Consistent marginals for the spin-½ Heisenberg cross-coupled ladder with ring exchange

Each cell n ∈ ℤ has spins aₙ and bₙ of length ½ (ħ = 1), and

H = Σₙ [aₙ·aₙ₊₁ + bₙ·bₙ₊₁ + 0.5 aₙ·bₙ + aₙ·bₙ₊₁ + bₙ·aₙ₊₁ + 0.2 R(aₙ, bₙ, bₙ₊₁, aₙ₊₁)],

where R is the cyclic permutation of four spins plus its inverse. Bound the ground-state energy per cell, e, by requiring a cluster's density matrix to look translation invariant.

Gaps and percentages come from the printed, rounded numbers, unless stated otherwise.

On the consecutive sites a₁, b₁, a₂, b₂, a₃, b₃, a₄ (written a₁…a₄), sharing each term equally among its copies gives

K = (1/3) (a₁·a₂ + a₂·a₃ + a₃·a₄ + b₁·a₂ + b₂·a₃ + b₃·a₄) + (1/2) (b₁·b₂ + b₂·b₃ + a₁·b₂ + a₂·b₃) + (1/6) (a₁·b₁ + a₂·b₂ + a₃·b₃) + (1/10) [R(a₁, b₁, b₂, a₂) + R(a₂, b₂, b₃, a₃)],

whose translates add up to H. The sectors of K begin at −1.55192 for total spin ½ (14 multiplets), −1.179 for 3/2 (14), −0.207 for 5/2 (6) and 1.525 for 7/2 (1). So e ≥ −1.5520 (bounds are verified and rounded outwards). Averaged over translations, the true state has the same reduced density matrix (marginal) on a₁…a₃ and a₂…a₄, and minimizing ⟨K⟩ under that condition raises the bound to −1.4978. To see what matters, each row below requires one more operator to have the same mean on all its copies in the cluster. Each was picked for its gain and simplicity, from up to 13 tried at that step.

operator | copies' means in the previous optimal density matrix | e ≥ | part of the full gain so far | lost if only this row is dropped (from unrounded values)
aₙ·aₙ₊₁ | −0.25, −0.26, −0.53 | −1.5233 | 53% | 81%
bₙ·aₙ₊₁ | −0.41, −0.36, −0.52 | −1.4995 | 97% | 36%
aₙ·bₙ | 0.240, 0.232, 0.234 | −1.4979 | 99.8% | 3%

The multipliers of these conditions add terms that cancel between translates. Rounded, they give the certificate

K′ = 0.5 a₁·a₂ + 0.5 a₂·a₃ + 0.5 b₁·b₂ + 0.5 b₂·b₃ + 0.25 a₁·b₁ + 0.25 a₃·b₃ + 0.5 a₁·b₂ + 0.5 a₂·b₃ + 0.5 b₁·a₂ + 0.5 b₂·a₃ + 0.1 R(a₁, b₁, b₂, a₂) + 0.1 R(a₂, b₂, b₃, a₃).

The cluster also holds a₄, which this operator leaves free but the sectors count. The sectors of K′ begin at −1.499702 for total spin ½, −1.499702 for 3/2, −0.275 for 5/2 and 1.525 for 7/2. So e ≥ −1.49971. The last row's −1.4979 uses the multipliers before rounding, and the full −1.4978 uses all the conditions, in separate certificates.

Matrix-product states of bond dimension χ give e ≤ −1.153 (χ = 2), −1.333 (χ = 4), −1.368 (χ = 8) and −1.374 (χ = 16 to 32). The best product state found has −0.875, so the correlation energy is about 0.499. The table's three lower bounds impose no condition, equal means for the terms of H, and equal marginals. The gap from the third to −1.374 is given relative to the correlation energy.

best cluster tried of each length | states | no condition | terms of H | marginals | gap | time
a₁…b₂ | 16 | −2.137 | −2.137 | −2.137 | 153% | 0.04 s
a₁…a₃ | 32 | −1.799 | −1.688 | −1.688 | 63% | 0.05 s
a₁…b₃ | 64 | −1.502 | −1.4979 | −1.4979 | 25% | 0.07 s
a₁…a₄ | 128 | −1.5520 | −1.4978 | −1.4978 | 25% | 0.08 s
a₁…b₄ | 256 | −1.567 | −1.4978 | −1.4978 | 25% | 0.1 s
a₁…a₅ | 512 | −1.513 | −1.460 | −1.427 | 11% | 0.2 s
a₁…b₅ | 1024 | −1.449 | −1.419 | −1.419 | 9.0% | 0.7 s
a₁…a₆ | 2048 | −1.477 | −1.419 | −1.419 | 9.0% | 5 s

Hence −1.419 ≤ e ≤ −1.374. The lower bound comes from the marginals on a₁…b₅, by a separate certificate that is not printed. On a₁…a₆, operators outside H add nothing to the digits of −1.419.

uncertified mean | optimum on 7 spins | on 11 | trial state
aₙ·aₙ₊₁ | −0.311 | −0.303 | −0.301
bₙ·bₙ₊₁ | −0.311 | −0.303 | −0.301
aₙ·bₙ | 0.234 | 0.236 | 0.238
aₙ·bₙ₊₁ | −0.423 | −0.401 | −0.388
bₙ·aₙ₊₁ | −0.423 | −0.401 | −0.388
R(aₙ, bₙ, bₙ₊₁, aₙ₊₁) | −0.733 | −0.638 | −0.580

The optimum has entropy 1.00 bits on a₁…a₄ but 1.90 on a₁…a₃, a drop that no translation-invariant state can have. On a₁…a₆ the drop is 0.96 bits.

With coefficient g on O = R(aₙ, bₙ, bₙ₊₁, aₙ₊₁), equal marginals within a₁…a₅ and freshly optimized trial states with χ ≤ 16 give:

g | e ≥ | e ≤ | product state | gap | ⟨O⟩ at the optimum | in the trial state
0.1 | −1.369 | −1.320 | −0.875 | 11% | −0.530 | −0.489
0.2 | −1.427 | −1.374 | −0.875 | 11% | −0.636 | −0.579
0.3 | −1.496 | −1.436 | −0.875 | 11% | −0.747 | −0.668
0.4 | −1.577 | −1.508 | −0.876 | 11% | −0.867 | −0.759
0.6 | −1.778 | −1.680 | −0.917 | 13% | −1.185 | −1.017